Temple and Schur bounds for Mn₄ as a centred triangle

All 4 sites are Mn³⁺ (s = 2). H = Σ J Sᵢ·Sⱼ over 6 bonds (model values, cm⁻¹):
J = 20 on 1–2, 1–4
J = 16 on 1–3
J = 7 on 2–4
J = 6 on 2–3, 3–4
Bound E(S), the lowest energy of total spin S, and find the ground state's spin.

Bounds are rounded outwards (lower ones down, upper ones up), and the squared elements w and the terms of Schur's sum are rounded up. Errors and differences come from the printed numbers.

With S(…) summing spins, H is H₀ = 7 S₂·S₄ + 6 S(2,4)·S₃ + 20 S₁·S(2,3,4) plus V = −4 S₁·S₃. If S(2,4) and S(2,3,4) have spins a and b, H₀ has Kambe's levels ε = 0.5 a(a+1) − 7 b(b+1) + 10 S(S+1) − 120. Also −4 S₁·S₃ ≥ −4×2×2 = −16.

By Weyl, a sector's nth level is at least its nth ε − 16; ρ is this bound for n = 2. Its first Kambe state has ⟨H⟩ = η ≥ E, where each bond of V adds J × projection factors × the dot product of the groups it joins. V's squared elements w to other states follow from 6j symbols, and only nonzero ones are listed. Temple gives E ≥ η − Σw/(ρ − η) if η < ρ. The Schur complement gives E ≥ L if L < ρ and Σ w/(ε − 16 − L) ≤ η − L.

S = 4, 15 multiplets: (a, b) = (4, 6) at ε = −204, (3, 5) at −124, (4, 5) at −120, (2, 4) at −57, …
  η = −204 − 4×(1/3)×(−14) = −556/3, between −185.3334 and −185.3333, and ρ = −140.
  To (4, 5) at −120: w = 4²×208/99 < 33.62
  Temple: E ≥ −185.3334 − 33.62/45.3333 ≥ −186.076.
  Schur: L = −186.006 works, as 33.62/50.006 ≤ 0.6724 ≤ 0.6726.

S = 3, 17 multiplets: (a, b) = (3, 5) at ε = −204, (4, 5) at −200, (2, 4) at −137, (3, 4) at −134, …
  η = −204 − 4×(2/5)×(−12) = −184.8, and ρ = −216.
  To (3, 4) at −134: w = 4²×44/25 = 28.16
  Temple fails, as η ≥ ρ.
  Schur: L = −216.001 works, as 28.16/66.001 ≤ 0.4267 ≤ 31.201. Only L < ρ stops L from rising, although V doesn't couple the first state to the second.

S = 2, 16 multiplets: (a, b) = (2, 4) at ε = −197, (3, 4) at −194, (4, 4) at −190, (1, 3) at −143, …
  η = −197 − 4×(1/2)×(−10) = −177, and ρ = −210.
  To (2, 3) at −141: w = 4²×9/7 < 20.58
  Temple fails, as η ≥ ρ.
  Schur: L = −210.001 works, as 20.58/53.001 ≤ 0.3883 ≤ 33.001. Only L < ρ stops L from rising, although V doesn't couple the first state to the second.

S = 1, 12 multiplets: (a, b) = (1, 3) at ε = −183, (2, 3) at −181, (3, 3) at −178, (4, 3) at −174, …
  η = −183 − 4×(2/3)×(−8) = −485/3, between −161.6667 and −161.6666, and ρ = −197.
  To (1, 2) at −141: w = 4²×28/45 < 9.956
  Temple fails, as η ≥ ρ.
  Schur: L = −197.001 works, as 9.956/40.001 ≤ 0.2489 ≤ 35.3343. Only L < ρ stops L from rising, although V doesn't couple the first state to the second.

Diagonalization certifies −185.79025 ≤ E(4) ≤ −185.79024. Errors from that upper end, relative to η − E ≈ −185.3333 + 185.79024 = 0.45694, with Schur and Ritz keeping the lowest Kambe states exactly:
  Weyl: ≥ −220 (7487%)
  Temple: ≥ −186.076 (63%)
  1 to 2 states: ≥ −186.006 (47%), ≤ −185.3333 (100%)
  3 to 5 states: ≥ −185.79090 (0.14%), ≤ −185.7856 (1.0%)
  9 states: ≥ −185.79025 (<0.01%), ≤ −185.79021 (<0.01%)
Second-order perturbation theory, −185.3333 − 33.62/84 ≈ −185.734, is too high by 12% of η − E.

For other spins Weyl gives E(0) ≥ −178 from (0, 2), E(5) ≥ −120 from (4, 6), E(6) ≥ 0 from (4, 6), and no less for the rest. That leaves S = 1, 2, 3 and 4 open. With every sector diagonalized, E(3) ≤ −188.078 and any other spin has E ≥ −185.79025, so 3 is lowest, by at least 2.28775 cm⁻¹.